Cutting a C₂₂H₁₂ cation with one pentagon and five hexagons into fragments: lower bounds in the Hubbard model

The neutral parent is C₂₂H₁₂, with the SMILES C1=C2C=CC3=C4C(=CC5=CC=CC=C53)C=C3C=CC=C1C3=C24. Its 22 carbons, numbered in that order, have one π orbital each, and the 27 bonds are 1–2–…–14, 15–16–…–22, 1–20, 2–22, 5–14, 6–22, 7–15, 9–14 and 16–21. The Hamiltonian is H = −t Σ hᵢⱼ + U Σ nᵢ↑nᵢ↓, where hᵢⱼ = Σσ (c†ᵢσ cⱼσ + h.c.) hops along a bond. Here t = 1 and U = 4, so energies are in units of t.

We bound E₀, the lowest energy of this finite lattice model with 21 π electrons, using interacting pieces of at most six atoms.

Bounds are rounded outwards (lower ones down, upper ones up), unless marked “about”. Gaps and percentages come from the printed numbers.

From above, the best determinant found gives −13.159 and a matrix-product state of bond dimension 300 gives E₀ ≤ −16.069, with a hopping energy of −25.5. For a lower bound, put xᵢ = nᵢ − 1 and qᵢ = xᵢ²/2. Since Σxᵢ = −1, the on-site terms equal 4Σqᵢ − 2, and any multiple μ(Σxᵢ + 1) can be subtracted. If H is cut into pieces, E₀ is at least the sum of their lowest eigenvalues, each taken over all electron numbers N and spins S (Anderson's bound).

Start with the bonds. Each term is shared equally among those of the 27 pieces that contain it. Here μ = −2.4, which leaves a constant of 0.4. Like pieces share a row.

piece | how many | N, S | energy ≥
−h₁₂ + 2q₁ + (4/3)q₂ + 1.2x₁ + 0.8x₂ | 12 | 2, 0 | −1.350
−h₂,₂₂ + (4/3)(q₂ + q₂₂) + 0.8(x₂ + x₂₂) | 9 | 2, 0 | −1.442
−h₃₄ + 2(q₃ + q₄) + 1.2(x₃ + x₄) | 6 | 2, 0 | −1.237

So E₀ ≥ 0.4 − 12×1.350 − 9×1.442 − 6×1.237 = −36.200. The pieces' ground states disagree: ⟨q₃⟩ is 0.138 in {3, 4} but 0.158 in {2, 3} (the trial state has 0.120). Moving a little of a term to the piece where it contributes the higher energy raises the sum.

The next table tunes the shares, then adds a free-electron piece that spans the whole graph (its minimum is −Σ|one-electron levels|), and then lets overlapping pieces trade terms Sᵢ·Sⱼ, xᵢxⱼ and longer hops that cancel in the sum. Each entry has its own tuned μ.

pieces | how many | atoms in each | equal | tuned | free piece | trades | gap/hopping energy | seconds
bonds | 27 | 2 | −36.13 | −35.95 | −26.73 | −26.73 | 42% | 5.2
stars (an atom and its neighbours) | 22 | 3–4 | −22.20 | −20.08 | −20.08 | −19.90 | 15% | 10
connected triples | 42 | 3 | −24.97 | −23.62 | −22.54 | −22.17 | 24% | 22
pentagons and hexagons | 6 | 5–6 | −20.21 | −20.03 | −19.86 | −19.67 | 14% | 22
bonds with all their neighbours | 27 | 4–6 | −21.73 | −19.05 | −19.05 | −18.25 | 8.6% | 170

For the bonds with all their neighbours, the three steps remove 47%, 0% and 14% of the equal shares' gap. Without the free piece, the tuned bonds do worse than simply dropping U, which gives about −30.76.

Here is a whole certificate on the pentagons and hexagons, with the shares from the column “free piece” rounded. Here μ = −1.2, which leaves a constant of −0.8. A piece's slack is its mean in the trial state less its bound.

piece | copies | N, S | energy ≥ | slack
−0.9(h₁₂ + h₁,₂₀) − 0.6h₂,₂₂ − 0.5(h₂₀,₂₁ + h₂₁,₂₂) + 4q₁ + 1.9q₂ + 1.8q₂₀ + 1.4q₂₁ + 1.3q₂₂ + 1.2x₁ + 0.5(x₂ + x₂₀) + 0.3(x₂₁ + x₂₂) | 1 | 5, 1/2 | −2.231 | 0.604
−0.9h₂₃ − 0.3(h₂,₂₂ + h₆,₂₂) − h₃₄ − 0.7h₄₅ − 0.4h₅₆ + 2.1(q₂ + q₅) + 4(q₃ + q₄) + 1.2q₆ + q₂₂ + 0.7(x₂ + x₅) + 1.2(x₃ + x₄) + 0.4(x₆ + x₂₂) | 1 | 5, 1/2 | −2.329 | 0.479
−0.3(h₅₆ + h₆₇ + h₉,₁₄) − 0.5h₅,₁₄ − 0.8h₇₈ − 0.9h₈₉ + 1.9q₅ + 0.8q₆ + 1.8(q₇ + q₉) + 4q₈ + 1.6q₁₄ + 0.5(x₅ + x₇ + x₉) + 0.3x₆ + 1.2x₈ + 0.4x₁₄ | 1 | 5, 1/2 | −2.098 | 0.679
−0.5(h₆₇ + h₆,₂₂ + h₁₆,₂₁) − 0.9h₇,₁₅ − 0.8h₁₅,₁₆ − 0.4h₂₁,₂₂ + 2q₆ + 2.2q₇ + 4q₁₅ + 1.9q₁₆ + 1.4q₂₁ + 1.7q₂₂ + 0.5(x₆ + x₂₁ + x₂₂) + 0.7(x₇ + x₁₆) + 1.2x₁₅ | 1 | 6, 0 | −2.395 | 0.655
−0.9h₉,₁₀ − 0.5h₉,₁₄ − (h₁₀,₁₁ + h₁₁,₁₂ + h₁₂,₁₃) − 0.8h₁₃,₁₄ + 2.2q₉ + 4(q₁₀ + q₁₁ + q₁₂ + q₁₃) + 2.4q₁₄ + 0.7x₉ + 1.2(x₁₀ + x₁₁ + x₁₂ + x₁₃) + 0.8x₁₄ | 1 | 5, 1/2 | −3.254 | 0.330
−0.9(h₁₆,₁₇ + h₁₉,₂₀) − 0.4(h₁₆,₂₁ + h₂₀,₂₁) − (h₁₇,₁₈ + h₁₈,₁₉) + 2.1q₁₆ + 4(q₁₇ + q₁₈ + q₁₉) + 2.2q₂₀ + 1.2q₂₁ + 0.5x₁₆ + 1.2(x₁₇ + x₁₈ + x₁₉) + 0.7x₂₀ + 0.4x₂₁ | 1 | 5, 1/2 | −3.006 | 0.448
−0.1(h₁₂ + h₁,₂₀ + h₂₃ + h₂,₂₂ + h₇,₁₅ + h₈₉ + h₉,₁₀ + h₁₆,₁₇ + h₁₆,₂₁ + h₁₉,₂₀ + h₂₀,₂₁ + h₂₁,₂₂) − 0.3(h₄₅ + h₅₆) − 0.5h₅,₁₄ − 0.2(h₆₇ + h₆,₂₂ + h₇₈ + h₉,₁₄ + h₁₃,₁₄ + h₁₅,₁₆) | 1 | free | −3.976 | 0.823

So E₀ ≥ −0.8 − 2.231 − 2.329 − 2.098 − 2.395 − 3.254 − 3.006 − 3.976 = −20.089. The slacks add up to 4.018, which is this certificate's gap up to rounding, and 20% of that lies in the free piece. The best entry in the table of all the cuts gives −18.25 ≤ E₀ ≤ −16.069.